Three charges in a plane: a lower bound from the local energy, built term by term

Particles 1 and 2 move in the xy plane with masses 1 and 4 and charges −1 and −1, around a fixed particle 3 of charge 2. The distances of 1 and 2 from 3 are a and b, and from each other u. Throughout, ∇² stands for Σ∇ᵢ²/mᵢ and ∇f·∇g for Σ∇ᵢf·∇ᵢg/mᵢ, summed over the moving particles. E is the ground-state energy. In units with ħ = 1, in which the Coulomb energy of unit charges at unit distance is 1,
  H = −∇²/2 + V, with V = −2/a − 2/b + 1/u.
A large variational calculation gives E ≈ −34.2713 (computed), and the continuum starts at −32. The task is to prove a lower bound without a basis set.

The configurations are |a − b| ≤ u ≤ a + b. The cosines of the triangle's angles at 1, 2 and 3 are c₁ = (a² + u² − b²)/(2au), c₂ = (b² + u² − a²)/(2bu) and c = (a² + b² − u²)/(2ab). The lowest state is unique and has no nodes, so it is a function of a, b and u. With Δ = ∇²,
  |∇a|² = 1, |∇b|² = 1/4, |∇u|² = 5/4, ∇a·∇b = 0, ∇a·∇u = c₁, ∇b·∇u = c₂/4, Δa = 1/a, Δb = 1/(4b), Δu = 5/(4u).

The local energy of φ = exp(−S) is
  W = Hφ/φ = V + ΔS/2 − |∇S|²/2.
For any state ψ of this form, integration by parts gives ⟨ψ|H − W|ψ⟩ = ∫|∇ψ − ψ∇φ/φ|²/2 ≥ 0, so E ≥ inf W (Barta's inequality). Here S must be finite inside the region. It may have cusps, but no kink across a surface, which would add a delta function to W. W is concave in the coefficients of S, so optimizing them is a convex problem with one constraint for each configuration, and only a few constraints are active. Adding a multiple of f to S changes W at the rate Δf/2 − ∇S·∇f. It can raise the best bound by at most its coefficient times the sum of these rates, weighted by the active constraints' Lagrange multipliers. Limits are for ε → 0⁺. Where W diverges, the constraint is that its leading coefficient is not negative, and the rates are those of that coefficient. The rates use the printed coefficients. Multipliers and optimized values are only computed. The multipliers add up to 1, apart from those where W diverges, and negligible ones are left out. “Proved” means that W ≥ the bound, with its denominators cleared, was verified rigorously for all configurations by Bernstein subdivision. Proved bounds are rounded down, and the gaps and their percentages come from the bounds and E as printed.

Start with S = αa + βb + γu, for which
  W = (α − 4)/(2a) + (β − 16)/(8b) + (5γ + 8)/(8u) − α²/2 − β²/8 − 5γ²/8 − αγc₁ − βγc₂/4.
With γ = 0, β = 16 and α = 4, E ≥ −40 is proved, which leaves a gap of 5.7 to the computed E.
At the optimum, the active constraints are:
  (1) a = 0.2, b = 1/ε + 0.2, u = 1/ε (particle 2 far away, in line on the same side of 3): W → −α²/2 + αγ − β²/8 − βγ/4 − 5γ²/8 + 5α/2 − 10, multiplier 1
  (2) a = 0.2 + ε, b = ε, u = 0.2 (particle 2 at 3, in line on the same side of 3): εW → β/8 − 2, multiplier 32
  (3) a = ε, b = 0.2 + ε, u = 0.2 (particle 1 at 3, in line on the same side of 3): εW → α/2 − 2, multiplier 3
Constraint (1) lies on a = ℓ, b = 1/ε + ℓ, u = 1/ε for some ℓ, where
  W → (α − 4)/(2ℓ) − (α − γ)²/2 − (β + γ)²/8.

Each new term comes from a scan of simple ones, with constants sized from the variational wave function. Every candidate in turn is added, with all the coefficients roughly optimized, and one is picked by how much of the gap it closes, with a penalty for a long Δf. The other candidates shown are sampled afterwards, favouring those that gain, but leaving out any that beat it or nearly tie. Pairs of the candidates shown are tried too, though some may be skipped. A pair is kept only if it looks clearly better than those tried that include the term picked and have no tiny coefficient. The search also tries dropping a term that it added earlier, or changing any constant in it. These tries are reported only when they are adopted.

Round 1. About 180 candidates are tried for a term δf, including these:
  f = ab/(a + b), Δf = (a − b)(a³ − 4b³)/(4ab(a + b)³).
  f = (a − b)²/(1 + u)², Δf = 2(a − b)/(a(1 + u)²) − (a − b)/(2b(1 + u)²) + 5/(2(1 + u)²) − 5(a − b)²/(2u(1 + u)³) + 2(a − b)(c₂ − 4c₁)/(1 + u)³ + 15(a − b)²/(2(1 + u)⁴).
  f = b²/(a + u), Δf = 1/(a + u) − b²/(a(a + u)²) − 5b²/(4u(a + u)²) − bc₂/(a + u)² + b²(9 + 8c₁)/(2(a + u)³).
  f = ln(0.5 + u), Δf = 5/(2u(1 + 2u)²).
One more from the sample is left out, because its weighted sum of rates is unreliable.
With all the coefficients optimized again:
  f | rates at (1), (2), (3) | weighted sum | best δ | bound
  ab/(a + b) | −1.5, 0.13, 0.5 | 4.2 | 1.1 | −37.5
  (a − b)²/(1 + u)² | 0, −0.035, −0.14 | −1.5 | no gain (meaning under about 1% of what is left to gain)
  b²/(a + u) | −6.5, 0, −0.5 | −8 | −0.38 | −39.1
  ln(0.5 + u) | 0, 0, 0 | 0 | no gain
Keep ab/(a + b), so that S = αa + βb + γu + δab/(a + b).
With δ = 1, γ = 0, β = 15 and α = 3.32, E ≥ −37.6 is proved, which leaves a gap of 3.3.
At the optimum, the active constraints are:
  (1) a = 1/ε² + 1/ε, b = 1/ε, u = 1/ε² (both far away, in line on the same side of 3): W → −α²/2 − αγ − β²/8 + βγ/4 − βδ/4 − 5γ²/8 + γδ/4 − δ²/8, multiplier 0.74
  (2) a = 1/ε², b = 1/ε, u = 1/ε² + 1/ε (both far away, in line on opposite sides of 3): W → −α²/2 − αγ − β²/8 − βγ/4 − βδ/4 − 5γ²/8 − γδ/4 − δ²/8, multiplier 0.26
  (3) a = 1/ε + ε, b = ε, u = 1/ε (particle 2 at 3, particle 1 far away, in line on the same side of 3): εW → β/8 + δ/8 − 2, multiplier 29
  (4) a = 0.52ε, b = ε, u = 1.52ε (both at 3, in line on opposite sides of 3): the coefficient of 1/ε in W, multiplier 3.4

Round 2. About 180 candidates are tried for a term ηf, including these:
  f = a/(2 + b + u), Δf = 1/(a(2 + b + u)) − a/(4b(2 + b + u)²) − 5a/(4u(2 + b + u)²) − 2c₁/(2 + b + u)² + a(3 + c₂)/(2 + b + u)³.
  f = ln(0.2 + a), Δf = 5/(a(1 + 5a)²).
  f = ln(0.1 + a²), Δf = 40/(1 + 10a²)².
  f = (a − b)²/(0.2 + a + b), Δf = 2(a − b)/(a(0.2 + a + b)) − (a − b)/(2b(0.2 + a + b)) + 5/(2(0.2 + a + b)) − (a − b)²/(a(0.2 + a + b)²) − (a − b)²/(4b(0.2 + a + b)²) − 3(a − b)/(0.2 + a + b)² + 5(a − b)²/(2(0.2 + a + b)³).
With all the coefficients optimized again:
  f | rates at (1), (2), (3), (4) | weighted sum | best η | bound
  a/(2 + b + u) | 0, 0, 0, 0.48 | 1.6 | 1.5 | −36.7
  ln(0.2 + a) | 0, 0, 0, 4.8 | 16 | 0.10 | −36.4
  ln(0.1 + a²) | 0, 0, 0, 0 | 0 | no gain
  (a − b)²/(0.2 + a + b) | 8.7, 8.7, −0.38, 0 | −2.3 | no gain
Keep ln(0.2 + a), so that S = αa + βb + γu + δab/(a + b) + η ln(0.2 + a).
With η = 0.1, δ = 1.3, γ = −0.03, β = 14.77 and α = 2.87, E ≥ −36.5 is proved, which leaves a gap of 2.2.
At the optimum, the active constraints are:
  (1) a = 0.27, b = 1/ε + 0.27, u = 1/ε (particle 2 far away, in line on the same side of 3): multiplier 0.66
  (2) a = 0.127, b = 0.009, u = 0.136 (in line on opposite sides of 3): multiplier 0.25
  (3) a = 0.026, b = 0.04, u = 0.066 (in line on opposite sides of 3): multiplier 0.09

Round 3. About 180 candidates are tried for a term ζf, including these:
  f = abu/(3 + a + b + u)².
  f = ab/(3 + a + b + u), Δf = a/(4b(3 + a + b + u)) + b/(a(3 + a + b + u)) − a(3 + 2c₂)/(4(3 + a + b + u)²) − 5ab/(4u(3 + a + b + u)²) − b(3 + 2c₁)/(3 + a + b + u)² + ab(5 + 4c₁ + c₂)/(3 + a + b + u)³.
  f = ab/(1 + a + b + u), Δf = a/(4b(1 + a + b + u)) + b/(a(1 + a + b + u)) − a(3 + 2c₂)/(4(1 + a + b + u)²) − 5ab/(4u(1 + a + b + u)²) − b(3 + 2c₁)/(1 + a + b + u)² + ab(5 + 4c₁ + c₂)/(1 + a + b + u)³.
  f = u²/(0.2 + a + b), Δf = 5/(0.2 + a + b) − u²/(a(0.2 + a + b)²) − u²/(4b(0.2 + a + b)²) − u(4c₁ + c₂)/(0.2 + a + b)² + 5u²/(2(0.2 + a + b)³).
  f = (b − u)²/(0.2 + a), Δf = (b − u)/(2b(0.2 + a)) − 5(b − u)/(2u(0.2 + a)) + (3 − c₂)/(0.2 + a) − (b − u)²/(a(0.2 + a)²) + 4c₁(b − u)/(0.2 + a)² + 2(b − u)²/(0.2 + a)³.
With all the coefficients optimized again:
  f | rates at (1), (2), (3) | weighted sum | best ζ | bound
  abu/(3 + a + b + u)² | −0.64, 0.019, 0.0084 | −0.42 | −0.57 | −36.27
  ab/(3 + a + b + u) | −1.3, 0.38, 0.18 | −0.75 | −0.31 | −36.28
  ab/(1 + a + b + u) | −1.3, 0.94, 0.45 | −0.58 | −0.34 | −36.32
  u²/(0.2 + a + b) | 7.7, −2.5, 2.7 | 4.7 | 0.16 | −36.03
  (b − u)²/(0.2 + a) | −3.8, −8.6, 3.9 | −4.3 | −0.017 | −36.37
Keep u²/(0.2 + a + b), so that S = αa + βb + γu + δab/(a + b) + η ln(0.2 + a) + ζu²/(0.2 + a + b).
With ζ = 0.16, η = 0.15, δ = 1.3, γ = −0.3, β = 14.87 and α = 2.73, E ≥ −36.09 is proved, which leaves a gap of 1.8.
At the optimum, the active constraints are:
  (1) a = 0.308, b = 0.021, u = 0.287 (in line on the same side of 3): multiplier 0.6
  (2) a = 0.18, b = 1/ε, u = 1/ε + 0.18 (particle 2 far away, in line on opposite sides of 3): multiplier 0.3
  (3) a = 0.042, b = 0.058, u = 0.1 (in line on opposite sides of 3): multiplier 0.07
  (4) a = 0.16, b = 3.26, u = 3.1 (in line on the same side of 3): multiplier 0.03
  (5) a = ε, b = ε, u = 2ε (both at 3, in line on opposite sides of 3): εW → α/2 + β/8 + 5γ/16 + 5η/2 − 7/2, multiplier 1.3
Constraint (2) lies on a = ℓ, b = 1/ε, u = 1/ε + ℓ for some ℓ, where
  W → (α + δ − ζ − 4)/(2ℓ) − (β + γ + ζ)²/8 + η/(2ℓ(0.2 + ℓ)) − η/(2(0.2 + ℓ)²) − (α + γ + δ + ζ + η/(0.2 + ℓ))²/2.

Round 4. About 180 candidates are tried for a term κf, including these:
  f = ab/(a + b + u), Δf = (a⁴ − 2a³b + a³u − 8ab³ + 4b⁴ + 4b³u)/(4abu(a + b + u)²).
  f = ln(0.3 + a² + b²), Δf = 5/(0.3 + a² + b²) − 4a²/(0.3 + a² + b²)² − b²/(0.3 + a² + b²)².
  f = bu/(1 + a + b + u), Δf = 5b/(4u(1 + a + b + u)) + u/(4b(1 + a + b + u)) + c₂/(2(1 + a + b + u)) − bu/(a(1 + a + b + u)²) − b(15 + 8c₁ + 2c₂)/(4(1 + a + b + u)²) − u(3 + 2c₂)/(4(1 + a + b + u)²) + bu(5 + 4c₁ + c₂)/(1 + a + b + u)³.
  f = a(b − u)/(0.2 + b + u).
  f = ln(0.3 + u²), Δf = 5/(0.3 + u²) − 5u²/(0.3 + u²)².
  f = au/(1 + a + u)², Δf = 5a/(4u(1 + a + u)²) + u/(a(1 + a + u)²) + 2c₁/(1 + a + u)² − a(15 + 8c₁)/(2(1 + a + u)³) − 2u(3 + 2c₁)/(1 + a + u)³ + 3au(9 + 8c₁)/(2(1 + a + u)⁴).
  f = ln(1/200 + b²), Δf = 200/(1 + 200b²)².
With all the coefficients optimized again:
  f | rates at (1), (2), (3), (4), (5) | weighted sum | best κ | bound
  ab/(a + b + u) | 0.85, −0.75, −0.16, −0.60, 0.020 | 0.28 | 1.9 | −35.63
  ln(0.3 + a² + b²) | 0.23, 0, 5.7, −2.1, 0 | 0.47 | no gain
  bu/(1 + a + b + u) | 0.21, −2.5, −0.11, −0.46, 0 | −0.65 | −0.32 | −35.91
  a(b − u)/(0.2 + b + u) | 1.1, 0, −3.3, 0.027, 0 | 0.43 | 0.11 | −36.00
  ln(0.3 + u²) | 6.9, 0, 3.1, 0.35, 0 | 4.4 | 0.023 | −35.96
  au/(1 + a + u)² | 0.12, 0, 0.97, −0.23, 0 | 0.13 | 0.31 | −36.00
  ln(1/200 + b²) | 53, 0, −16, −2.3, 0 | 31 | 0.0086 | −35.85
Keep ab/(a + b + u), so that S = αa + βb + γu + δab/(a + b) + η ln(0.2 + a) + ζu²/(0.2 + a + b) + κab/(a + b + u).
With κ = 1.9, ζ = 0.2, η = 0.19, δ = 0.46, γ = −0.4, β = 14.8 and α = 2.55, E ≥ −35.68 is proved, which leaves a gap of 1.4.

So far, S = 2.55a + 14.8b − 0.4u + 0.46ab/(a + b) + 0.19 ln(0.2 + a) + 0.2u²/(0.2 + a + b) + 1.9ab/(a + b + u)
gives E ≥ −35.68. The gap is 25% of the first one, and 62% of the binding energy. Optimized, all the terms give −35.63, and leaving out one that was added earlier would give:
  without ab/(a + b): −35.92
  without ln(0.2 + a): −37.2
  without u²/(0.2 + a + b): −36.09

The search went further. Those steps are left out, as each gained little or was not proved, but they did lead to a better bound. The best one proved is E ≥ −35.49, which leaves a gap of 1.2, and comes from
  S = 2.23a + 14.45b + 0.2u − 0.7ab/(a + b) + 0.18 ln(0.2 + a) + 0.2u²/(0.2 + a + b) + 4.3ab/(a + b + u) − 0.3u²/(a + b).